Three lower bounds compared for a sech-type well on the line

A particle on the line has H = −d²/dx² + V with V = −8 sech²x − 4 sech⁶x (ħ²/2m = 1). E₀ is its lowest energy. Bound E₀ by a solvable potential, by a factorization and by Temple's inequality.

Bounds are rounded outwards (lower ones down, upper ones up), and energy variances are rounded up. Gaps, percentages and ratios of misses come from the rounded numbers as printed.

The ground state has no node, so work among even states. Put y = sech²x ∈ (0, 1], so that y′ = −2y tanh x, tanh²x = 1 − y and V = −8y − 4y³.

The Pöschl–Teller potential V₀ = −12y has levels eₙ = −(3 − 2n)² for n < 3/2, and a continuum from 0. Since
  V − V₀ = 4y − 4y³ = y(1 − y)(4 + 4y) ≥ 0
min–max gives E₀ ≥ −9.

For real W(x), integrating ‖ψ′ + Wψ‖² by parts gives H = A†A + U, with A = d/dx + W and U = V + W′ − W². As A†A ≥ 0, E₀ ≥ inf U, and a number lies under U if the difference can be written with no negative term. With W = (a + by) tanh x, U = −a² + (a² − 2ab + a − 2b − 8)y + (2ab − b² + 3b)y² + (b² − 4)y³, and inf U is largest near a = 2.64 and b = 0.987. For W = (133/50 + 24y/25) tanh x,
  W′ = 37y/50 + 72y²/25 and W² = 17689/2500 − 4921y/2500 − 2616y²/625 − 576y³/625
  U = −17689/2500 − 13229y/2500 + 4416y²/625 − 1924y³/625
  U + 419/50 = (1 − y)[(1924/625)(y − 623/962)² + 641/48100] ≥ 0
so E₀ ≥ −419/50 = −8.38.

Let E₁ be the bottom of the rest of the spectrum in this sector. With the same comparison to V₀ = −12y, min–max gives E₁ ≥ −1. If E₁ ≥ ρ, then (H − E₀)(H − ρ) ≥ 0, so a state of mean energy η < ρ and variance σ² gives Temple's bounds η − σ²/(ρ − η) ≤ E₀ ≤ η.

For ψ = φ = (sech x)^(7/2), (H + 49/4)ψ = (31y/4 − 4y³)φ. Averaging over the normalized φ², ⟨yⁿ⁺¹⟩/⟨yⁿ⟩ = (2n + 7)/(2(n + 4)), so ⟨y⟩ = 7/8, ⟨y²⟩ = 63/80, ⟨y³⟩ = 231/320, ⟨y⁴⟩ = 429/640 and ⟨y⁶⟩ = 2431/4096. Then
  (ψ, (H + 49/4)ψ) = ⟨31y/4 − 4y³⟩ = 217/32 − 231/80 = 623/160
  ‖(H + 49/4)ψ‖² = ⟨961y²/16 − 62y⁴ + 16y⁶⟩ = 60543/1280 − 13299/320 + 2431/256 = 9751/640
so η = −49/4 + 623/160 = −1337/160 and σ² = 9751/640 − (623/160)² < 0.0747. Thus E₀ ≥ −1337/160 − 0.0747/(−1 + 1337/160) > −8.3665.

So −8.3665 ≤ E₀ ≤ −8.3562, a gap of 0.28% of the zero-point energy (3.64). Numerically (uncertified) E₀ ≈ −8.36179. On the same scale the lower bounds −9.0000, −8.3800 and −8.3665 miss it by 18%, 0.50% and 0.13%, and the upper by 0.15%. Here Temple's inequality comes 0.01821/0.00471 ≈ 3.9 times closer than the factorization.